A particle in a convex hexagon

The vertices are A(0, 0), B(3, 0), C(5, 1), D(8, 6), E(2, 6) and F(1, 5). Bound the lowest eigenvalue λ of the continuum −∇² with hard walls.

Bounds are rounded outwards (lower ones down, upper ones up), and mean energies are rounded up. Gaps and errors come from the printed bounds.

Each side has a linear function d that vanishes on it, and a point's distance from it is d/|∇d|.

side | function | length | value at (3, 3) | length/distance
AB | d₁ = y | 3 | 3 | 1
BC | d₂ = 2y + 3 − x | √5 | 6 | 5/6
CD | d₃ = 3y + 22 − 5x | √34 | 16 | 17/8
DE | d₄ = 6 − y | 6 | 3 | 2
EF | d₅ = x + 4 − y | √2 | 4 | 1/2
FA | d₆ = 5x − y | √26 | 12 | 13/6

The area is S = 32.5, the perimeter P = 23.580, and the last column adds up to Q = 8.6250. As d₃ + 2d₄ + d₆ = 34, the inradius is R ≤ 34/(√34 + 2 + √26) ≤ 2.630. With j = 2.4048255… the first zero of J₀, the classical inequalities for convex regions give:

name | inequality | bound
Hersch | λ ≥ (π/2R)² | 0.3567
Makai | λ ≥ (πP/4S)² | 0.3247
Faber–Krahn | λ ≥ πj²/S | 0.5590
Pólya–Szegő | λ ≤ j²Q/2S | 0.7674
Pólya | λ ≤ (πP/2S)² | 1.299

Next, |∇ψ|² = (1/10)(∂xψ + 3∂yψ)² + (1/10)(3∂xψ − ∂yψ)². The longest chords in these directions are 2×(1, 3) (between E and A) and (16/9)×(3, −1) (between F and (19/3, 29/9)). On a chord t×v, the squared derivative along v costs at least π²/t², so λ ≥ π²(1/40 + 81/2560) ≥ 0.5590.

Barta's bound is the infimum of −∇²φ/φ for a positive φ. With φ = d₁^0.7 d₂^0.1 d₃^0.9 d₄^0.9 d₅^0.1 d₆^0.9 that ratio is

0.21/d₁² + 0.45/d₂² + 3.06/d₃² + 0.09/d₄² + 0.18/d₅² + 2.34/d₆² − 0.28/(d₁d₂) − 3.78/(d₁d₃) + 1.26/(d₁d₄) + 0.14/(d₁d₅) + 1.26/(d₁d₆) − 1.98/(d₂d₃) + 0.36/(d₂d₄) + 0.06/(d₂d₅) + 1.26/(d₂d₆) + 4.86/(d₃d₄) + 1.44/(d₃d₅) + 45.36/(d₃d₆) − 0.18/(d₄d₅) − 1.62/(d₄d₆) − 1.08/(d₅d₆).

Exact Bernstein coefficients on 20 triangles show it to be at least 0.471. At (3.2, 3.2), where d = (3.2, 6.2, 15.6, 2.8, 4, 12.8), it is 0.4720. This bound is below Faber–Krahn's.

Crouzeix–Raviart elements prove λ₂ ≥ 1.35, so Temple's bound is mean − variance/(1.35 − mean). The trial states are d₁d₂d₃d₄d₅d₆ times a polynomial. The mean energy and variance below belong to the polynomial that is best for Temple, and Rayleigh's upper bound has its own.

degree | terms | mean | variance | Temple | Rayleigh | gap/Rayleigh | time
0 | 1 | 0.802204 | 0.433199 | 0.0114 | 0.802204 | 99% | 6 ms
1 | 3 | 0.7097 | 0.25686 | 0.3085 | 0.7062 | 56% | 7 ms
2 | 6 | 0.7403 | 0.19726 | 0.4167 | 0.6716 | 38% | 10 ms
4 | 15 | 0.8192 | 0.17255 | 0.4941 | 0.6528 | 24% | 20 ms
6 | 28 | 0.8270 | 0.1546 | 0.5313 | 0.6486 | 18% | 30 ms
8 | 45 | 0.8197 | 0.1407 | 0.5543 | 0.64734 | 14% | 40 ms

Lehmann–Goerisch with 896 quintic finite-element functions gives 0.6463713 ≤ λ ≤ 0.6463719. Measured from the latter, Temple's error at degree 8 is about 95 times Rayleigh's. At B, with 153.4°, ψ grows as r^1.17, but these polynomials as r².